Intermediate Hamiltonians for a charge screened by an exponential cloud

In the continuum in three dimensions, H = −½∇² + V(r) in atomic units, with V(r) = −(1/r + 0.25)e^(−0.5r). Bound the lowest level E with ℓ = 0, by splitting off a solvable Coulomb Hamiltonian H₀ and projecting the rest on N functions. Errors, in brackets, are relative to the binding energy.

Bounds are rounded outwards (lower ones down, upper ones up), and the Sturmians' κ and Z in the safe direction. Errors come from the printed numbers.

Write H = H₀ + W with W > 0. By Cauchy–Schwarz, W ≥ Σ|i⟩(B⁻¹)ᵢⱼ⟨j| for any N functions, where Bᵢⱼ = ⟨i|1/W|j⟩. Bazley takes H₀'s lowest eigenstates, so the levels are bounded below by those of an N×N matrix, but capped at the first level of H₀ that is left out. Ritz's upper bound uses ⟨i|W|j⟩ in place of B⁻¹. Integrals and eigenvalues are enclosed in interval arithmetic, and errors are measured from the middle of a validated node count's interval. The tables give that matrix's lowest eigenvalue, the cap, and the resulting bounds.

For ℓ = 0, −0.268584705 < E < −0.268584704. The base potential −1/r leaves W = 1/r + (−1/r − 0.25)e^(−0.5r). H₀'s levels begin −0.5, −1/8 and −1/18, and its first two reduced radial functions are r e^(−r) and (1 − r/2)r e^(−r/2). In the first, ⟨1/W⟩ ≈ 4.33329, whose inverse 0.230772 replaces ⟨W⟩ = 0.232. For N = 2, with normalized functions, B ≈ [[4.333286, −0.2558284], [−0.2558284, 7.032366]] and B⁻¹ ≈ [[0.231268, 0.00841325], [0.00841325, 0.142506]].
N | matrix's lowest | cap | lower | Ritz
1 | −0.269228 | −1/8 | −0.26923 (0.24%) | −0.26800 (0.22%)
2 | −0.268979 | −1/18 | −0.26898 (0.15%) | −0.26838 (0.076%)
3 | −0.268930 | −1/32 | −0.26893 (0.13%) | −0.26843 (0.058%)
4 | −0.268911 | −0.02 | −0.26892 (0.12%) | −0.26845 (0.050%)
6 | −0.268897 | −1/98 | −0.26890 (0.12%) | −0.26846 (0.046%)

Bound Coulomb states are not complete, but the Sturmians Sₙ, which are r e^(−κr) times Laguerre polynomials orthonormal in the weight 1/r, are. With a base −Z/r, they make H₀ + ½κ² diagonal, with entries κ(n + 1) − Z for n = 0, 1, …. Projecting W on Sₙ/r then proves E ≥ −½κ² if that diagonal plus B⁻¹ is positive, and no omitted entry is negative. Any Z ≥ 1 keeps W positive, and Z is taken about as large as the omitted entries allow. The Ritz column uses its own κ, at which −½κ² is its result. For N = 1, κ = 0.737 and Z = 1.47 give the entries −0.733 and 0.004, and B⁻¹ ≈ 0.733064 lifts the first to 0.000064. For N = 2, κ = 0.73335 and Z = 2.1 give the entries −1.36665, −0.6333 and 0.10005. Then B ≈ [[0.7241597, 0.08377939], [0.08377939, 0.6497976]], and the sum [[0.0351709, −0.180739], [−0.180739, 0.928944]] has determinant 5.2×10⁻⁶.
N | κ | Z | lower | Sturmian Ritz | time
1 | 0.737 | 1.47 | −0.2716 (1.1%) | −0.229 (15%) | 40 ms
2 | 0.73335 | 2.1 | −0.26891 (0.12%) | −0.2654 (1.2%) | 0.1 s
3 | 0.7329281 | 2.9 | −0.2685918 (0.0026%) | −0.26835 (0.087%) | 0.2 s
4 | 0.73291895 | 3.6 | −0.26858510 (0.00015%) | −0.268571 (0.0051%) | 0.3 s
From below, three Sturmians beat the best result with six bound states.